Ground-state bootstrap of a ring of quartic oscillators

On the whole of ℝ⁴, with ħ = 1, H = ½(p_x² + p_y² + p_z² + p_w²) + V and
  V = (x² + y² + z² + w²) + 0.25(x⁴ + y⁴ + z⁴ + w⁴) + 2[(x − w)² + (x − y)² + (y − z)² + (z − w)²].
Bound the ground energy E₀ on both sides.

Bounds, including derived ones, are rounded outwards (lower ones down, upper ones up). Widths, growth factors and percentages come from the printed numbers, and keep two significant digits.

Expanded, V = 0.25x⁴ + 0.25y⁴ + 0.25z⁴ + 0.25w⁴ + 5x² − 4xy − 4xw + 5y² − 4yz + 5z² − 4zw + 5w². The ground state is invariant under (x, y, z, w) → (−x, −y, −z, −w), (y, w) → (w, y), (x, z) → (z, x) and (x, y, z, w) → (y, x, w, z). The partial derivatives of V are
  V_x = x³ + 10x − 4y − 4w
  V_y = y³ − 4x + 10y − 4z
  V_z = z³ − 4y + 10z − 4w
  V_w = w³ − 4x − 4z + 10w
Stationarity, ⟨[H, O]⟩ = 0, gives
  O = xp_x: ⟨p_x²⟩ = ⟨x⁴⟩ + 10⟨x²⟩ − 4⟨xy⟩ − 4⟨xw⟩
So E₀ = ⟨ε⟩, with ε = 0.75x⁴ + 0.75y⁴ + 0.75z⁴ + 0.75w⁴ + 10x² − 8xy − 8xw + 10y² − 8yz + 10z² − 8zw + 10w².

Every state has ⟨O†O⟩ ≥ 0, and the ground state also has ⟨O†[H, O]⟩ ≥ 0, as O cannot lower its energy. For O = ∂_x + W, with a polynomial W, these are ⟨P⟩ ≥ 0 and ⟨N⟩ ≥ 0, where
  P = xV_x + W² − W_x, N = ½V_xx − 2WV_x + 0.5|∇W|², and likewise in the other variables.

From below:
  O = ∂_x + 3x − 0.7y − 0.16z − 0.7w: P₁ = x⁴ + 19x² − 8.2xy − 0.96xz − 8.2xw + 0.49y² + 0.224yz + 0.98yw + 0.0256z² + 0.224zw + 0.49w² − 3
  O = ∂_y − 0.7x + 3y − 0.7z − 0.16w: P₂ = y⁴ + 0.49x² − 8.2xy + 0.98xz + 0.224xw + 19y² − 8.2yz − 0.96yw + 0.49z² + 0.224zw + 0.0256w² − 3
  O = ∂_z − 0.16x − 0.7y + 3z − 0.7w: P₃ = z⁴ + 0.0256x² + 0.224xy − 0.96xz + 0.224xw + 0.49y² − 8.2yz + 0.98yw + 19z² − 8.2zw + 0.49w² − 3
  O = ∂_w − 0.7x − 0.16y − 0.7z + 3w: P₄ = w⁴ + 0.49x² + 0.224xy + 0.98xz − 8.2xw + 0.0256y² + 0.224yz − 0.96yw + 0.49z² − 8.2zw + 19w² − 3
  ε − 0.502P₁ − 0.502P₂ − 0.502P₃ − 0.502P₄ = 0.248x⁴ + 0.248y⁴ + 0.248z⁴ + 0.248w⁴ − 0.0428112x² + 0.007904xy − 0.02008xz + 0.007904xw − 0.0428112y² + 0.007904yz − 0.02008yw − 0.0428112z² + 0.007904zw − 0.0428112w² + 6.024
This is 6.007 plus a sum of squares, whose exact Gram matrix has size 11.
Hence E₀ ≥ 6.007.

From above:
  O = ∂_x + 3.3x: N₅ = −6.6x⁴ − 64.5x² + 26.4xy + 26.4xw + 10.445
  O = ∂_y + 3.3y: N₆ = −6.6y⁴ + 26.4xy − 64.5y² + 26.4yz + 10.445
  O = ∂_z + 3.3z: N₇ = −6.6z⁴ + 26.4yz − 64.5z² + 26.4zw + 10.445
  O = ∂_w + 3.3w: N₈ = −6.6w⁴ + 26.4xw + 26.4zw − 64.5w² + 10.445
  −ε − 0.152N₅ − 0.152N₆ − 0.152N₇ − 0.152N₈ = 0.2532x⁴ + 0.2532y⁴ + 0.2532z⁴ + 0.2532w⁴ − 0.196x² − 0.0256xy − 0.0256xw − 0.196y² − 0.0256yz − 0.196z² − 0.0256zw − 0.196w² − 6.35056
This is −6.56 plus a sum of squares, whose exact Gram matrix has size 9.
Hence E₀ ≤ 6.56.

Give weight 1 to x, y, z and w and weight 2 to each momentum. Both conditions, for all O up to a total weight, and stationarity, for products of two such O, form a semidefinite program in the moments. Its least and greatest ⟨H⟩ bound E₀, and its duals are checked exactly. The width between the bounds is relative to the zero-point energy, E₀ − min V ≈ 6.10.

constraints | free moments | lower | upper | width | seconds
⟨V⟩ with position moments only | 11 | 0 | none | — | 0.05
weight 2, without ⟨O†[H, O]⟩ ≥ 0 | 11 | 6.028 | none | — | 0.07
weight 2 (19 operators) | 11 | 6.028 | 6.180 | 0.025 | 0.1
weight 3 (55 operators) | 32 | 6.098500 | 6.09941 | 1.5×10⁻⁴ | 0.5
weight 4 (140 operators) | 77 | 6.09851938 | 6.09851970 | 5.2×10⁻⁸ | 2

Trial states give E₀ ≤ 6.40 (Hartree product) and E₀ ≤ 6.09851940 (15 oscillator states a variable). The bootstrap's upper bound passes the first at weight 2.

With constraints left out at weight 3, each bound's distance from the opposite end of the best interval, [6.09851938, 6.09851940], grows by the factor in brackets:

restriction | lower | upper
momenta appear in no product | 6.09826 (×13) | 6.133 (×39)
no O above weight 2 mixes three variables | 6.098499 (×1.1) | 6.09941 (×1.0)
⟨O†O⟩ only without momenta | 4.42 (×87000) | 6.137 (×43)
⟨O†[H, O]⟩ ≥ 0 only to weight 2, stationarity kept | 6.028 (×3600) | 6.180 (×91)
⟨O†O⟩ only to weight 2 | 6.028 (×3600) | 6.180 (×91)

The same constraints bound other means. The further columns are uncertified.

mean of | certified at weight 3 | a loose optimum at weight 2, without ⟨O†[H, O]⟩ ≥ 0 | Hartree product state
x² | [0.18421, 0.18441] | 0.1920 | 0.15
xy | [0.04921, 0.04937] | 0.055 | 0 within 10⁻⁴
yw | [0.03029, 0.03044] | 0.035 | 0 within 10⁻⁴
x⁴ | [0.1006, 0.1019] | 0.03688 | 0.071
p_x² | [1.54979, 1.55025] | 1.52 | 1.62

The loose optimum has ⟨x⁴⟩/⟨x²⟩² = 1.00, as if |x| took a single value, while the true ratio is in [2.958, 3.003]. The covariance of x and y is in [0.04921, 0.04937], so they are correlated. A Gaussian with variances 0.15, 0.15, 0.15 and 0.15 gives E₀ ≤ 6.401, above the best upper bound by 5.0% of the zero-point energy.